A particle in a decomino

· · A · · ·
· B C D E F
G H I · · ·
· J · · · ·

A to J are unit squares. Bound the lowest eigenvalue λ of the continuum −∇² in the lettered region, with ψ = 0 on its walls. How is the kinetic energy shared between the directions?

Bounds, including the ranges in percent, are rounded outwards (lower ones down, upper ones up). Gaps and those ranges come from the printed bounds.

Enlarging the region lowers λ, so the enclosing 6×4 box gives λ ≥ π²(1/36 + 1/16) ≥ 0.8910. Rounding it into a disc of the same area 10 also lowers it (Faber–Krahn), so λ ≥ 2.4048²π/10 ≥ 1.816. Along a wall-to-wall chord of length ℓ, the kinetic energy is at least π²/ℓ² per unit probability. Summed over the axis-parallel chords through a point, 1/ℓ² is 1/25 + 1/9 = 34/225 in B and C; 1/9 + 1/9 = 2/9 in H and I; 1/25 + 1 = 26/25 in D, E and F; 1/9 + 1 = 10/9 in A, G and J. So λ ≥ 34π²/225 ≥ 1.491.

The inscribed 2×2 rectangle BCHI gives λ ≤ π²/2 ≤ 4.935. A better trial state mixes the normalized ground states of four rectangles, each extended by zero: u₁ on BCHI (2×2, level 4.935), u₂ on ACI (1×3, level 10.97), u₃ on BHJ (1×3, level 10.97) and u₄ on GHI (3×1, level 10.97). Where they overlap, (∫uᵢuⱼ, ∫∇uᵢ·∇uⱼ) is (0.486, 1.74) for u₁u₂, u₁u₃ and u₁u₄; (0.128, 0.282) for u₂u₄; (0.512, 1.13) for u₃u₄. These are rounded to the safe side, and ψ = 10u₁ + u₂ + u₃ + u₄ has ∫ψ² ≥ 133.44 and ∫|∇ψ|² ≤ 633.634, so λ ≤ 4.749.

Hersch's method gives each shared edge its own number p, and adds p∫ψ² over that edge to the energy on one side and −p∫ψ² on the other, which changes nothing in total. Each square then separates into intervals with these Robin coefficients at their ends (∞ at walls), and λ is at least the lowest square's level. The table gives each interval's two coefficients and its ground state, with rounded constants and coordinates measured within the square, and adds up the exact levels, each rounded down.

square | x ends: ground state | y ends: ground state | level ≥
A | (∞, ∞): sin(πx) | (−2.5, ∞): sinh(2.46(1−y)) | 9.86 − 6.08 = 3.78
B | (∞, −0.3): sin(1.35x) | (−0.3, ∞): sin(1.35(1−y)) | 1.82 + 1.82 = 3.64
C | (0.3, 2.5): sin(1.31(1−x) + 0.48) | (0.3, 2.5): sin(1.31(1−y) + 0.48) | 1.72 + 1.72 = 3.44
D | (−2.5, 2.5): exp(−2.5x) | (∞, ∞): sin(πy) | −6.25 + 9.86 = 3.61
E | (−2.5, 2.5): exp(−2.5x) | (∞, ∞): sin(πy) | −6.25 + 9.86 = 3.61
F | (−2.5, ∞): sinh(2.46(1−x)) | (∞, ∞): sin(πy) | −6.08 + 9.86 = 3.78
G | (∞, −2.5): sinh(2.46x) | (∞, ∞): sin(πy) | −6.08 + 9.86 = 3.78
H | (2.5, 0.3): sin(1.31x + 0.48) | (2.5, 0.3): sin(1.31y + 0.48) | 1.72 + 1.72 = 3.44
I | (−0.3, ∞): sin(1.35(1−x)) | (∞, −0.3): sin(1.35y) | 1.82 + 1.82 = 3.64
J | (∞, ∞): sin(πx) | (∞, −2.5): sinh(2.46y) | 9.86 − 6.08 = 3.78

Hence λ ≥ 3.44, set by C and H. Subdividing tightens this. Each row below uses the optimal p on its grid for the lower bound, and Rayleigh–Ritz with piecewise biquadratic functions for the upper one. Graded parts grow as 1:3:5:… from both ends.

parts per side | numbers p | functions | lower | upper | gap/upper | time
1 | 10 | 21 | 3.53 | 4.06 | 13% | 7 ms
2 equal | 60 | 121 | 3.66 | 4.00 | 8.5% | 20 ms
4 equal | 280 | 561 | 3.80 | 3.97 | 4.3% | 30 ms
8 equal | 1200 | 2401 | 3.885 | 3.958 | 1.8% | 0.1 s
8 graded | 1200 | 2401 | 3.916 | 3.951 | 0.89% | 0.1 s
16 graded | 4960 | 9921 | 3.9396 | 3.9497 | 0.26% | 0.8 s

The certificate's 3.44 closes 76% of the gap between Faber–Krahn's 1.816 and the upper bound 3.9497.

Let T be the ground state's kinetic energy along the x axis. Multiplying that term by t is the same as dividing lengths along the axis by √t, and the new level is at most 3.9497 + (t − 1)T.

t | lower | upper | hence
0.25 | 2.1718 | 2.1816 | T ≤ 2.38
0.64 | 3.180 | 3.195 | T ≤ 2.14
0.81 | 3.549 | 3.565 | T ≤ 2.11
1.21 | 4.332 | 4.351 | T ≥ 1.82
1.44 | 4.746 | 4.767 | T ≥ 1.80
4 | 8.357 | 8.397 | T ≥ 1.46

With 3.9396 ≤ λ ≤ 3.9497, T is 46% to 54% of λ along x (the best trial state has 49.8%).